Raising a lower bound with batches of operators: 3 electrons in 4 orbitals of HS···H···BeH with H1 1.72 Å from S and 1.40 Å from Be

The reacting complex HS···H···BeH, with H1 1.72 Å from S and 1.40 Å from Be, in a straight line. It lies in the xy plane. We keep 3 electrons in 4 localized ROHF/cc-pVDZ orbitals of the doublet, and freeze the other 20. Filled in the mean field: 1 = σ(S–H1–Be). Half filled: 2 = py(S) − sp(Be). Empty: 3 = pz(Be), 4 = σ*(H1–Be).

Let a_p and b_p remove an up and a down electron from orbital p, and E_pq = a_p†a_q + b_p†b_q. Then H = Σ h_pq E_pq + ½ Σ (pq|rs) (E_pq E_rs − δ_qr E_ps) is defined by these rounded integrals, with h_pq = h_qp and (pq|rs) = (qp|rs) = (rs|pq). Any others are set to zero. That can drop small repulsion integrals. With that and the rounding, this H is only a model of the active space. Energies are in millihartree.
h11 = −1413, h22 = −956, h33 = −668, h44 = −609, h12 = 6, h14 = −174, h24 = 12
(11|11) = 523, (11|22) = 355, (11|33) = 290, (11|44) = 501, (22|22) = 390, (22|33) = 215, (22|44) = 320, (33|33) = 365, (33|44) = 311, (44|44) = 518
(12|12) = 81, (13|13) = 18, (14|14) = 115, (23|23) = 12, (24|24) = 37, (34|34) = 26
(11|12) = −51, (11|14) = 125, (11|24) = −11, (22|12) = 44, (22|14) = 31, (22|24) = −42, (33|12) = −65, (33|14) = −14, (33|24) = 48, (44|12) = −69, (44|14) = 131
(12|14) = −10, (12|24) = −36, (13|23) = −14, (13|34) = −19, (14|24) = −30, (23|34) = 17

E₀ is the lowest energy of this finite-basis H for 3 electrons with total spin 1/2. ⟨H⟩ is linear in the moments γ_pq = ⟨E_pq⟩ and Γ(pq|rs) = ⟨E_pq E_rs⟩ − δ_qr γ_ps, the spin-free one- and two-electron reduced density matrices (RDMs). As H is real, we can take the state to be real, with γ_pq = γ_qp and Γ(pq|rs) = Γ(rs|pq) = Γ(qp|sr). Minimizing ⟨H⟩ over all values of the moments that meet a chosen set of necessary conditions is a semidefinite program, and gives a lower bound (the variational 2-RDM method, or bootstrap).

Our operators are the excitations E_pq, the triplet excitations M_pq = √6 b_p†a_q, the singlet pairs S_pq = b_q a_p + b_p a_q, the triplet pairs T_pq = √6 a_q a_p, the hole pairs S† and T†, and c_p = √2 a_p and c†. The square roots only clear fractions. Averaging a state over all directions of its spin leaves γ and Γ unchanged, so we always do so, for trial states too. Then γ and Γ determine the averages of our operators' products, through ⟨a_p†a_q⟩ = γ_pq/2, ⟨a_p†b_r†b_s a_q⟩ = [2Γ(pq|rs) + Γ(ps|rq)]/6 and ⟨a_p†a_r†a_s a_q⟩ = [Γ(pq|rs) − Γ(ps|rq)]/6, and the same with a and b exchanged.

The N-representability conditions that we impose are:
- Sum rules, two for the number of electrons and one for the total spin: Σ γ_pp = 3, Σ_r Γ(pq|rr) = 2γ_pq and Σ Γ(pq|qp) = 0.
- The square O†O has ⟨O†O⟩ ≥ 0 for every real combination O of the operators in a chosen basis, so that their moment matrix ⟨A†B⟩ is positive semidefinite. It has a block for each type of operator, and the constant 1 counts as type E. Complete blocks give the P (S, T), Q (S†, T†) and G (E, M) conditions.

For a cubic operator O, the three-body terms cancel in the anticommutator {O†, O} = O†O + OO†, which we take as its square. So ⟨{O†, O}⟩ ≥ 0 is one more condition on the same moments (Erdahl). Cubic operators in the basis get blocks of their own, with entries ⟨{A†, B}⟩. The blocks Ec and Ma hold the products E_pq c_r (spin 1/2) and M_pq a_r (spin 3/2), and if complete they give the T2 condition. Sc and Ta hold S_pq c_r (spin 1/2) and T_pq a_r (spin 3/2), and give T1. Not all are independent, as S_pq c_r + S_qr c_p + S_rp c_q = 0.

This H is small enough to diagonalize, so we do that first. To make a trial state, we take the main kets of the exact lowest state, and optimize and round their amplitudes. This trial state, which we don't normalize, gives an upper bound. In its kets, pq creates the singlet pair a_p†b_q† + a_q†b_p†, pp creates a_p†b_p†, and a lone p creates a_p†.
ψ = 500|11 2⟩ − 38|44 2⟩ + 26|12 4⟩ + 13|14 2⟩ − 13|44 1⟩ − 9|33 1⟩ − 8|33 2⟩ + 7|11 4⟩ − 4|22 4⟩
Its energy is U ≈ −2642.783, and its correlation energy, counted from its first ket, is 12.8. The orbitals hold 1.98, 1.00, 0.00 and 0.02 electrons. By the gap we mean U minus the lower bound, and by a gain or loss a rise or fall of the lower bound. We also use E₀ to judge our progress and decide when to stop.

We start with every linear and quadratic operator in the basis. The bound is then −2644.130.

For a large molecule, one solve for each operator is too slow, so here we add batches of up to 6. A candidate is an operator or small group that would give its block a negative eigenvalue at the minimizer, and its square is that of the lowest eigenvector. In each round we shortlist up to 80 candidates, by cheap estimates that use ψ. Choices are made before rounding, and ties or very near ties are broken arbitrarily. Gains, losses and computed bounds follow from the rounded gaps, so a very small gain or loss shows as zero. Moments, matrix entries, weights and other diagnostics are each rounded from unrounded values, so they can disagree in the last digits, or show as zero when small. Numbers are computed in floating point unless they are called proved. Proved bounds are rounded outwards, and the windows between them come from the printed numbers, as do percentages. By the minimizer we mean the optimal moments, taken near their analytic centre if they aren't unique.

If a square averages to −v at the minimizer, forcing it up to zero should raise the bound by about kv²/2, where k is its stiffness. A new operator often gains more than that, since it allows other squares too. One extra solve gives the stiffness of every square: 1/k = gᵀ(∇²Φ)⁻¹g, where g is the gradient of that average with respect to the independent moments, and Φ = −μ Σ log det is the interior-point solver's barrier, summed over the blocks and scalar inequalities, at the central path's point with μ = gap/200.

Candidates can overlap, if they push the minimizer the same way. With C_ij = g_iᵀ(∇²Φ)⁻¹g_j, the overlap of two is C_ij/√(C_ii C_jj), and a batch's joint estimate is the maximum of w·v − wᵀCw/2 over weights w ≥ 0. We fill batches in several ways: by violation per operator, by estimate per operator, by whatever adds most to the joint estimate per operator, and by estimate within each of the two most promising blocks, if that gives a full batch that is new. To offset the factors √6, we divide the violations in blocks Ma and Ta by 1.5 before comparing them. We then solve again for each batch and keep the best. The gains of single candidates and pairs are shown only for comparison, and the pairs are mostly those with the lowest and highest overlaps.

The dual solution is a certificate: it writes ⟨H⟩ as the bound plus nonnegative terms, such as weighted squares. A term's slack is its value in ψ, so the slacks add up to the gap and show where the bound, or ψ, falls short. In a tight certificate, an operator's square can therefore have a large weight only if the operator nearly annihilates ψ. A certificate's split into squares isn't unique, so squares that we quote in different places can come from different splits.

Round 1. The gap is 1.347.
Slack in each block or other part of the certificate, leaving out any that rounds to zero: E 0.17, M 0.64, S 0.38, S† 0.14, T 0.02.
The candidates in any of the batches:
add | lowest eigenvector of the enlarged matrix | eigenvalue −v | eigenvector's square in ψ | k | kv²/2 | gain
E21c1, E21c4, E24c1, E24c4 | 0.7 E21c4 − 0.7 E24c1 − 0.1 E24c4 + 0.1 E21c1 | −0.026 | 0.0036 | 2800 | 0.95 | 0.526
M11a4, M21a2 | M11a4 + 0.06 M21a2 | −0.011 | 0.010 | 8800 | 0.53 | 0.200
S11c2, S12c4, S24c1, S44c2 | 0.7 S12c4 − 0.7 S24c1 − 0.06 S11c2 + 0.06 S44c2 | −0.025 | 0.0019 | 4000 | 1.3 | 0.690
S11c4, S22c4 | 0.7 S11c4 + 0.7 S22c4 | −0.0061 | 0.0024 | 7200 | 0.13 | 0.079
Some pairs of them:
one | other | overlap | gain from both
E21c1, E21c4, E24c1, E24c4 | M11a4, M21a2 | 0.64 | 0.526
E21c1, E21c4, E24c1, E24c4 | S11c2, S12c4, S24c1, S44c2 | 0.84 | 0.690
M11a4, M21a2 | S11c4, S22c4 | −0.01 | 0.297
The batches:
filled by | candidates | sum of estimates | joint estimate | gain
most violated | E21c1, E21c4, E24c1, E24c4; M11a4, M21a2 | 1.48 | 0.93 | 0.526
highest estimates | S11c2, S12c4, S24c1, S44c2; M11a4, M21a2 | 1.83 | 1.2 | 0.690
best joint estimate | S11c2, S12c4, S24c1, S44c2; M11a4, M21a2 | 1.83 | 1.2 | 0.690
block Sc only | S11c2, S12c4, S24c1, S44c2; S11c4, S22c4 | 1.43 | 1.2 | 0.762
We keep S11c2, S11c4, S12c4, S22c4, S24c1 and S44c2. The new certificate has S44c2 in the square of S12c4 − 0.87 S24c1 + 0.33 S22c4 + 0.07 S44c2 + …, with weight 30, and its cross terms with S44c2 supply −15 of the coefficient −72 of Γ(12|24) in ⟨H⟩.

Round 2. The gap is 0.585.
Slack by part: E 0.14, M 0.12, S 0.22, S† 0.02, Sc 0.09.
The candidates in any of the batches:
add | eigenvector | −v | in ψ | k | kv²/2 | gain
E11c1, E12c2, E22c1, E41c4 | 0.7 E12c2 + 0.4 E11c1 − 0.4 E22c1 − 0.3 E41c4 | −0.0011 | 0.0013 | 46000 | 0.028 | 0.031
E32c3, E33c2 | 0.9 E32c3 + 0.4 E33c2 | −0.00028 | 0.000001 | 53000 | 0.002 | 0.003
S14c3 | S14c3 | −0.00040 | 0.00013 | 60000 | 0.005 | 0.009
S22c1 | 0.7 S24c1 − 0.6 S22c1 − 0.4 S12c4 − 0.2 S11c4 + … | −0.0051 | 0.0010 | 9400 | 0.12 | 0.152
S33c1 | 0.7 S24c1 − 0.5 S11c4 − 0.4 S22c4 − 0.04 S33c1 + … | −0.000087 | 0.00065 | 420000 | 0.002 | 0.003
S33c2 | 0.8 S12c4 − 0.5 S24c1 − 0.1 S11c4 − 0.003 S33c2 + … | −0.000029 | 0.0020 | 310000 | <0.001 | 0.001
S33c4 | 0.8 S11c4 − 0.6 S12c4 + 0.3 S22c4 + 0.03 S33c4 + … | −0.0055 | 0.0018 | 14000 | 0.21 | 0.213
S44c1 | 0.8 S24c1 + 0.4 S44c1 − 0.4 S12c4 + 0.1 S22c4 + … | −0.0014 | 0.0021 | 11000 | 0.011 | 0.016
Some pairs of them:
one | other | overlap | gain from both
E11c1, E12c2, E22c1, E41c4 | S33c4 | 0.52 | 0.213
E11c1, E12c2, E22c1, E41c4 | S44c1 | −0.51 | 0.070
E32c3, E33c2 | S33c2 | 0.11 | 0.004
S22c1 | S44c1 | 0.56 | 0.153
The batches:
filled by | candidates | sum of estimates | joint estimate | gain
most violated | S33c4; S22c1; S44c1; S14c3; E32c3, E33c2 | 0.348 | 0.36 | 0.404
highest estimates | S33c4; S22c1; S44c1; S14c3; S33c1; S33c2 | 0.348 | 0.36 | 0.411
best joint estimate | S33c4; S22c1; S14c3; S44c1; S33c1; S33c2 | 0.348 | 0.36 | 0.411
block Ec only | E11c1, E12c2, E22c1, E41c4; E32c3, E33c2 | 0.030 | 0.028 | 0.033
We keep S14c3, S22c1, S33c1, S33c2, S33c4 and S44c1. To see why S11c4 and S33c4 go together, note that (S11c4)†|33 2⟩ = (S33c4)†|11 2⟩. These kets have amplitudes −8 and 500 in ψ, so they cancel in the adjoint of S11c4 + 0.016 S33c4. Its square averages to 0.0010 in ψ, against 0.0031 for S11c4 alone. The new certificate has S33c4 in the square of S12c4 − 0.87 S11c4 + 0.64 S24c1 − 0.024 S33c4 + …, with weight 50, and its cross terms with S33c4 supply 8.4 of the coefficient 18 of Γ(13|13) in ⟨H⟩.

Round 3. The gap is 0.174.
Slack by part: E 0.003, M 0.053, S 0.055, Sc 0.063.
Terms with most slack, taking at most one from each block: the square of M14 − 0.15 M33 − 0.07 M41 + 0.06 M44 + … with weight 206 has 0.052; the square of S11c4 − 0.87 S12c4 − 0.79 S24c1 − 0.49 S44c1 + … with weight 46 has 0.038.
The candidates in any of the batches:
add | eigenvector | −v | in ψ | k | kv²/2 | gain
E31c3, E33c1 | 0.9 E31c3 + 0.4 E33c1 | −0.00029 | 0.000002 | 150000 | 0.006 | 0.003
E32c3, E33c2 | 0.9 E32c3 + 0.4 E33c2 | −0.00071 | 0.000009 | 230000 | 0.058 | 0.029
E33c4, E34c3 | 0.9 E34c3 + 0.4 E33c4 | −0.00026 | 0.000001 | 310000 | 0.010 | 0.007
S11c3, S12c3, S22c3, S44c3 | 0.6 S22c3 + 0.6 S14c3 + 0.5 S11c3 + 0.2 S12c3 + … | −0.0011 | 0.00032 | 34000 | 0.021 | 0.032
S11c3, S22c3, S44c3 | 0.8 S14c3 + 0.5 S11c3 + 0.2 S22c3 + 0.04 S44c3 | −0.00075 | 0.000083 | 62000 | 0.017 | 0.020
S11c3, S44c3 | 0.9 S14c3 + 0.4 S11c3 + 0.03 S44c3 | −0.00043 | 0.00021 | 79000 | 0.007 | 0.009
S23c4 | S14c3 − 0.002 S23c4 | −0.0000050 | 0.00013 | 380000 | <0.001 | 0.000
S24c3 | S14c3 + 0.003 S24c3 | −0.000017 | 0.00015 | 370000 | <0.001 | 0.000
S34c2 | S14c3 − 0.001 S34c2 | −0.0000036 | 0.00013 | 380000 | <0.001 | 0.000
Some pairs of them:
one | other | overlap | gain from both
E31c3, E33c1 | E32c3, E33c2 | −0.29 | 0.037
E32c3, E33c2 | S34c2 | 0.00 | 0.029
S23c4 | S24c3 | 0.98 | 0.000
S23c4 | S34c2 | 1.00 | 0.000
The batches:
filled by | candidates | sum of estimates | joint estimate | gain
most violated | E32c3, E33c2; S11c3, S12c3, S22c3, S44c3 | 0.079 | 0.061 | 0.053
highest estimates | E32c3, E33c2; S11c3, S22c3, S44c3; S24c3 | 0.075 | 0.066 | 0.044
best joint estimate | E32c3, E33c2; E31c3, E33c1; S11c3, S44c3 | 0.071 | 0.089 | 0.044
block Ec only | E32c3, E33c2; E33c4, E34c3; E31c3, E33c1 | 0.074 | 0.084 | 0.042
block Sc only | S11c3, S22c3, S44c3; S24c3; S23c4; S34c2 | 0.017 | 0.017 | 0.021
We keep E32c3, E33c2, S11c3, S12c3, S22c3 and S44c3. The new certificate has E33c2 in the square of E32c3 + 0.5 E33c2, with weight 36.

With 18 operators added, the bound is −2642.904 and the gap is 0.121. We stop here, because none of the batches that we try next would close even a twentieth of the gap.

Gains from completing one block: Ec → 0.080; Ma → 0.026; Sc → 0.000; Ta → 0.000.
Completing every cubic block would leave a gap of 0.024.

Call an orbital full if it holds over 1.5 electrons in ψ, empty if under 0.5, and otherwise half-full. This is what the bound loses when a whole class of operators is taken out of the basis, leaving aside the constant and any linear operators:
block | takes electrons from | puts them into | operators | loss
Ec | empty, half-full | empty | 2 | 0.021
Sc | full, full, half-full | – | 1 | 0.453
Sc | empty, full, full | – | 2 | 0.230
Sc | empty, full, half-full | – | 3 | 0.912
Sc | empty, empty, full | – | 3 | 0.064
Sc | full, half-full, half-full | – | 1 | 0.144
Sc | empty, half-full, half-full | – | 2 | 0.144
Sc | empty, empty, half-full | – | 2 | 0.550
Sc | empty, empty, empty | – | 2 | 0.167

The sum-of-squares certificate for the conditions that we chose, rounded to rational numbers and verified in exact arithmetic, proves E₀ ≥ −2642.905. These are some of its main squares:
weight | operator | slack
197 | M14 − 0.13 M33 − 0.07 M41 + 0.05 M22 + … | 0.048
84 | S44 + 0.19 S22 + 0.08 S11 − 0.05 S12 + … | 0.002
70 | S12c4 + 0.3 S44c1 − 0.28 S11c4 + 0.25 S22c4 + … | 0.018
48 | S11c4 − 0.82 S24c1 + 0.49 S22c1 − 0.25 S44c1 + … | 0.024
42 | S14c3 + 0.44 S22c3 + 0.17 S12c3 + 0.17 S11c3 + … | 0.002
36 | E32c3 + 0.5 E33c2 | 0
Note that S44|44 2⟩ = S11|11 2⟩. These kets have amplitudes −38 and 500 in ψ, so they cancel in S44 + 0.076 S11. Its square averages to 0.0027 in ψ, against 0.026 for S44 alone.
Since S11c4 takes an electron from the nearly empty σ*(H1–Be), and its adjoint puts an electron into the nearly full σ(S–H1–Be), both nearly annihilate ψ, and its square averages to only 0.0031 there.
Since S14c3 takes an electron from the nearly empty pz(Be), and its adjoint puts an electron into the nearly full σ(S–H1–Be), both nearly annihilate ψ, and its square averages to only 0.0001 there.

With the trial state, we have proved −2642.905 ≤ E₀ ≤ −2642.782, a window of 0.123, or 1.0% of ψ's correlation energy. Our earlier diagonalization gave E₀ ≈ −2642.794, so the lower bound is off by 0.111 and the upper by 0.012.